Slowest relaxation of a stirred mixture of 3 species

N particles react by
2A ⇌ A + C, k = 2 forward, 1 back
A + B ⇌ A + C, k = 6 forward, 3 back
A + B ⇌ B + C, k = 4 forward, 2 back
A + B ⇌ 2C, k = 4 forward, 1 back
A + C ⇌ 2B, k = 3 forward, 6 back
A + C ⇌ 2C, k = 6 forward, 3 back
at rates k·nn′/N, or k·n(n − 1)/N for like reactants. Bound the master equation's least nonzero decay rate Δ, over all compositions, as N → ∞.

All bounds are rounded outwards (lower ones down, upper ones up). The percentage width comes from the printed bounds.

Write dp/dt = −Hp/N. Detailed balance holds at A:B:C = 1:1:2, so H is similar to a sum of positive terms hᵢⱼ, one for each pair of particles. Two particles: H = [[4,0,−1,0,0,0], [0,14,−3,0,−2,−2], [−4,−6,13,−12,0,−6], [0,0,−3,12,0,0], [0,−4,0,0,2,0], [0,−4,−6,0,0,8]] on AA,AB,AC,BB,BC,CC. So a pair term has norm at most 85/4.

Upper bounds. The fractions obey a′ = −2a² − 8ab − 8ac + 6b² + 2bc + 4c², b′ = −10ab + 9ac − 12b² + c², c′ = 2a² + 18ab − ac + 6b² − 2bc − 5c². Near an equilibrium, linear observables are eigenfunctions up to an error of order 1/√N, so each nonzero eigenvalue x of the linearized dynamics is at least Δ. Its matrix is minus the Jacobian. For example, by composition A:B:C,
1:1:2 has [[28,−8,−10], [−8,34,−13], [−20,−26,23]]/4, x(4x − 37)(x − 12) = 0, so Δ ≤ 37/4.

Lower bounds. H² sums products of pair terms that coincide (≥ 0), share one particle (T) or are disjoint (R ≥ 0). If T + tR ≥ κH for n particles and some fixed t, averaging over the n-subsets of N particles gives T + tR(n − 3)/(N − 3) ≥ κH(N − 2)/(n − 2). For large N the left side is at most H², so Δ ≥ κ/(n − 2). For n = 3, κ is the least generalized eigenvalue away from the zero mode. On the class of connected states on which H acts:
AAA,AAB,AAC,ABB,ABC,ACC,BBB,BBC,BCC,CCC: H = [[12,0,−2,0,0,0,0,0,0,0], [0,32,−6,0,−3,−2,0,0,0,0], [−12,−12,30,−12,0,−8,0,0,0,0], [0,0,−6,40,−3,0,0,−4,−2,0], [0,−12,0,−12,29,−6,−36,0,−10,−6], [0,−8,−16,0,−6,34,0,−12,0,−18], [0,0,0,0,−3,0,36,0,0,0], [0,0,0,−8,0,−6,0,16,0,0], [0,0,0,−8,−10,0,0,0,12,0], [0,0,0,0,−4,−12,0,0,0,24]], T = [[108,12,−50,12,0,10,0,0,0,0], [36,668,−202,60,−122,−40,72,24,24,54], [−300,−404,650,−540,102,−340,0,132,24,126], [36,60,−270,1116,−118,72,0,−160,−48,18], [0,−488,204,−472,676,−152,−1440,60,−208,−132], [120,−160,−680,288,−152,990,216,−300,36,−666], [0,24,0,0,−120,18,864,0,12,18], [0,48,132,−320,30,−150,0,156,8,54], [0,96,48,−192,−208,36,144,16,128,36], [0,144,168,48,−88,−444,144,72,24,492]], κ = 0.9752
So Δ ≥ 0.975.

Lower bounds on Δ as n grows. Knabe's version uses only the n-particle gap ε and the pair term's norm, and the other columns are κ/(n − 2):
n | largest matrix | gap ε of H ≥ | Knabe (ε − 85/4)/(n − 2) | t = 0 | t = 1 | t = 100 | seconds
3 | 10 | 8.493 | none | 0.975 | 0.975 | 0.975 | 0.02
4 | 15 | 18.32 | none | 2.60 | 4.24 | 9.09 | 0.03
5 | 21 | 29.19 | 2.64 | 3.67 | 5.75 | 9.183 | 0.03
7 | 36 | 49.2 | 5.59 | 4.65 | 7.07 | 9.218 | 0.03
10 | 66 | 77.56 | 7.03 | 5.19 | 7.87 | 9.232 | 0.04
15 | 136 | 124.1 | 7.91 | 5.50 | 8.39 | 9.239 | 0.08
25 | 351 | 216.8 | 8.50 | 5.68 | 8.76 | 9.2443 | 0.7

So 9.2443 ≤ Δ ≤ 37/4, a width of 0.062% of the upper bound. A worst state (uncertified) at n = 25, t = 100 has mean composition 27:25:48%, against 25:25:50% for the best equilibrium above.